Is the CCSD density matrix that of any state? The H₅⁻ pyramid at 1.6 Å, (6e, 5o)

The 5 protons form a square pyramid (apex last), whose edges all have the length 1.6 Å. H is the Coulomb Hamiltonian of 6 electrons in all 5 orbitals of STO-6G, taken as natural orbitals of the lowest ¹A₁. This finite model is defined by its integrals in double precision, and its lower bounds say nothing about the continuum.

Orbitals (C2v labels; main atomic weights):
1 (a₁): σ; H1/H2/H3/H4 1s 55%, H5 1s 45%
2 (b₁): nonbonding; H1/H3 1s 100%
3 (b₂): nonbonding; H2/H4 1s 100%
4 (a₁): σ*
5 (a₁): σ*; H5 1s 55%, H1/H2/H3/H4 1s 45%

The determinant Φ with occupations |22200⟩ lies at −1.9327 hartree. E is H's lowest singlet eigenvalue, in millihartree (mEh) from there, and −E will be called the correlation energy. Which positivity conditions do the CCSD moments break, and does that take the CCSD energy below E?

Energy bounds are rounded outwards (lower ones down, upper ones up), and the Hartree–Fock, MP2, CCSD and CCSD(T) energies towards E. The bounds' gaps, and the percentages that follow, come from the printed numbers.

⟨H⟩ is linear in the one- and two-electron density matrices (the moments), so its minimum under conditions that every state obeys is a lower bound, here certified in interval arithmetic. The minimizing moments are called the optimum. With annihilators a, occupations n = a†a and their total N, ⟨B†B⟩ ≥ 0 for any linear combination B of monomials aa (D), a†a† (Q) or a†a (G). For aaa (T1) or a†aa (T2), the three-electron terms cancel in ⟨B†B + BB†⟩ ≥ 0. The moments are spin-invariant, and obey the sum rules ⟨X(N − 6)⟩ = ⟨XS_z⟩ = 0 for X = 1 or a†a.

Full CI (19 ¹A₁ functions) gives a state Ψ with the leading weights |22200⟩ 0.662, |22011⟩ 0.086, |20211⟩ 0.086, |22020⟩ 0.042, |20220⟩ 0.042, |02202⟩ 0.022. Another singlet lies only about 46 mEh higher, so an optimum may resemble a mixture of states more than Ψ. Ψ proves E ≤ −220.671 and is numerically exact, so a lower bound's gap to that is its own slack. MP2, CCSD (iterated from the CISD amplitudes) and CCSD(T) are floating-point values for the same H, on the restricted Hartree–Fock solution that Φ relaxes to. Its HOMO–LUMO gap is 0.29 hartree. In mEh from Φ, it lies at −11.086, MP2 at −126.177, CCSD at −216.428 and CCSD(T) at −225.929.

The CCSD moments are symmetrized matrix elements between its left (Λ) and right states. They obey the sum rules and give its energy, but since the two states differ, squares need not be positive. Like the optima, they are uncertified. In this selection, n with no arrow counts both spins, and S is an orbital's spin.
rounded mean of | Ψ | CCSD | DQG+T1+T2 | DQG
n₁ | 1.939 | 1.968 | 1.934 | 1.889
n₂, n₃ | 1.670 | 1.656 | 1.658 | 1.471
n₄ | 0.388 | 0.393 | 0.387 | 0.381
n₅ | 0.332 | 0.327 | 0.362 | 0.787
a†₄↑a†₄↓a₂↓a₂↑ | −0.188 | −0.196 | −0.183 | −0.204
a†₅↑a†₅↓a₁↓a₁↑ | −0.135 | −0.109 | −0.129 | −0.062
a†₅↑a†₅↓a₂↓a₂↑ | −0.123 | −0.148 | −0.118 | −0.051
S₄·S₅ | −0.130 | −0.147 | −0.135 | −0.061
S₁·S₄ | −0.008 | 0.001 | −0.009 | 0.001

An eigenvalue is the least value of a condition's mean square over B with coefficients of norm 1. For the CCSD moments:
condition | eigenvalue | its operator B
D | −0.0014 | 1.00 a₅↑a₄↑ + …
Q | −0.0045 | 0.61 a†₂↑a†₂↓ + 0.61 a†₃↑a†₃↓ + 0.31 a†₄↑a†₄↓ + 0.24 a†₅↑a†₅↓ − 0.22 a†₁↑a†₅↓ + …
G | −0.0027 | 0.96 a†₂↓a₅↓ + 0.21 a†₄↑a₂↑ − 0.14 a†₂↓a₄↓ + 0.13 a†₅↑a₂↑ + …
T1 | −0.0064 | 0.96 a₅↓a₅↑a₁↑ + 0.20 a₂↓a₂↑a₁↑ + 0.20 a₃↓a₃↑a₁↑ + …
T2 | −0.018 | 0.44 n₅↓a₄↑ + 0.29 n₄↓a₄↑ + 0.26 n₅↑a₄↑ + 0.25 a†₅↓a₂↓a₂↑ − 0.25 a†₅↓a₃↓a₃↑ + …

CCSD violates D, for example on orbitals 4, 5 [σ*]. For B = a₅↑a₄↑, B†B = n₄↑n₅↑ has the mean 0.0231 in Ψ, but −0.0014 in CCSD.

CCSD violates Q, for example on orbitals 1 [σ] and 2 [nonbonding]. For B = a†₁↑a†₂↓, B†B = (1−n₁↑)(1−n₂↓) = 1 − n₁↑ − n₂↓ + n₁↑n₂↓ has the mean 0.0040 in Ψ, but −0.0007 in CCSD.

CCSD violates G, for example on orbitals 1 [σ] and 4 [σ*]. For B = a†₁↑a₄↑, B†B = (1−n₁↑)n₄↑ = n₄↑ − n₁↑n₄↑ has the mean 0.0081 in Ψ, but −0.0014 in CCSD.

CCSD violates T1, for example on orbitals 1 [σ], 2, 3 [nonbonding] and 5 [σ*]. Take B₁ = a₃↓a₃↑a₁↑, B₂ = a₂↓a₂↑a₁↑ and B₃ = a₅↓a₅↑a₁↑ (braces are anticommutators).
rounded mean of | Ψ | CCSD
{B₁†, B₁} = n₁↑n₃↑n₃↓ + (1−n₁↑)(1−n₃↑)(1−n₃↓) = 1 − n₁↑ − n₃↑ − n₃↓ + n₁↑n₃↑ + n₁↑n₃↓ + n₃↑n₃↓ | 0.813 | 0.811
{B₂†, B₂} = n₁↑n₂↑n₂↓ + (1−n₁↑)(1−n₂↑)(1−n₂↓) | 0.813 | 0.811
{B₃†, B₃} = n₁↑n₅↑n₅↓ + (1−n₁↑)(1−n₅↑)(1−n₅↓) | 0.049 | 0.049
{B₁†, B₂} = [n₁↑ + (1−n₁↑)]a†₃↑a†₃↓a₂↓a₂↑ = a†₃↑a†₃↓a₂↓a₂↑ | −0.033 | −0.023
{B₁†, B₃} = [n₁↑ + (1−n₁↑)]a†₃↑a†₃↓a₅↓a₅↑ = a†₃↑a†₃↓a₅↓a₅↑ | −0.123 | −0.148
{B₂†, B₃} = [n₁↑ + (1−n₁↑)]a†₂↑a†₂↓a₅↓a₅↑ = a†₂↑a†₂↓a₅↓a₅↑ | −0.123 | −0.148
For B = B₁ + B₂ + 5B₃, the last column gives ⟨B†B + BB†⟩ = 0.811 + 0.811 + 25×0.049 − 2×0.023 − 10×0.148 − 10×0.148 = −0.159, against 0.325 in Ψ.

CCSD violates T2, for example on orbitals 1 [σ], 2 [nonbonding] and 4, 5 [σ*]. Take B₁ = a†₅↓a₂↑a₁↑, B₂ = a†₄↓a₂↑a₁↑ and B₃ = a†₂↓a₅↑a₁↑.
rounded mean of | Ψ | CCSD
{B₁†, B₁} = n₁↑n₂↑(1−n₅↓) + (1−n₁↑)(1−n₂↑)n₅↓ = n₅↓ + n₁↑n₂↑ − n₁↑n₅↓ − n₂↑n₅↓ | 0.7516 | 0.7361
{B₂†, B₂} = n₁↑n₂↑(1−n₄↓) + (1−n₁↑)(1−n₂↑)n₄↓ | 0.7222 | 0.7123
{B₃†, B₃} = n₁↑(1−n₂↓)n₅↑ + (1−n₁↑)n₂↓(1−n₅↑) | 0.0754 | 0.0738
{B₁†, B₂} = −[n₁↑n₂↑ − (1−n₁↑)(1−n₂↑)]a†₄↓a₅↓ = (1 − n₁↑ − n₂↑)a†₄↓a₅↓ | 0.0674 | 0.0844
{B₁†, B₃} = −[n₁↑ + (1−n₁↑)]a†₂↑a†₂↓a₅↓a₅↑ = −a†₂↑a†₂↓a₅↓a₅↑ | 0.1234 | 0.1484
{B₂†, B₃} = [n₁↑ + (1−n₁↑)]a†₂↑a†₂↓a₅↑a₄↓ = a†₂↑a†₂↓a₅↑a₄↓ | 0.1934 | 0.1991
For B = B₁ + 2B₂ − 7B₃, the last column gives ⟨B†B + BB†⟩ = 0.7361 + 4×0.7123 + 49×0.0738 + 4×0.0844 − 14×0.1484 − 28×0.1991 = −0.1133, against 0.4618 in Ψ.

The lower bounds L are:
conditions | L | gap over −E | seconds
DQ | −384.277 | 74% | 0.03
DQG | −260.943 | 18% | 0.04
DQG+T1 | −233.809 | 6.0% | 0.07
DQG+T1+T2 | −221.187 | 0.23% | 0.2
Each comes with an identity ⟨H⟩ − L = a sum of squares, which holds for any moments that obey the sum rules. Split by condition, the certificates found give, in mEh:
certificate | moments | D | Q | G | T1 | T2 | rounding | ⟨H⟩ − L
DQ | Ψ | 33.425 | 130.179 | – | – | – | 0.002 | 163.606
DQ | CCSD | 27.466 | 140.383 | – | – | – | 0.000 | 167.849
DQG | Ψ | 1.169 | 8.105 | 30.997 | – | – | 0.001 | 40.272
DQG | CCSD | 2.174 | 9.750 | 32.591 | – | – | 0.000 | 44.515
DQG+T1 | Ψ | 0.208 | 1.313 | 7.444 | 4.173 | – | 0.000 | 13.138
DQG+T1 | CCSD | 0.108 | 3.921 | 5.183 | 8.170 | – | −0.001 | 17.381
DQG+T1+T2 | Ψ | 0.000 | 0.045 | 0.000 | 0.062 | 0.409 | 0.000 | 0.516
DQG+T1+T2 | CCSD | 0.000 | 1.450 | 0.000 | 1.101 | 2.208 | 0.000 | 4.759

CCSD is at least 4.243 mEh above E (about 1.9% of −E), although no state has its moments. Only DQG+T1+T2 shows that CCSD(T) is below E, and puts it at least 4.742 mEh below (about 2.1% of −E). MP2 is at least 94.494 mEh above E (about 43% of −E).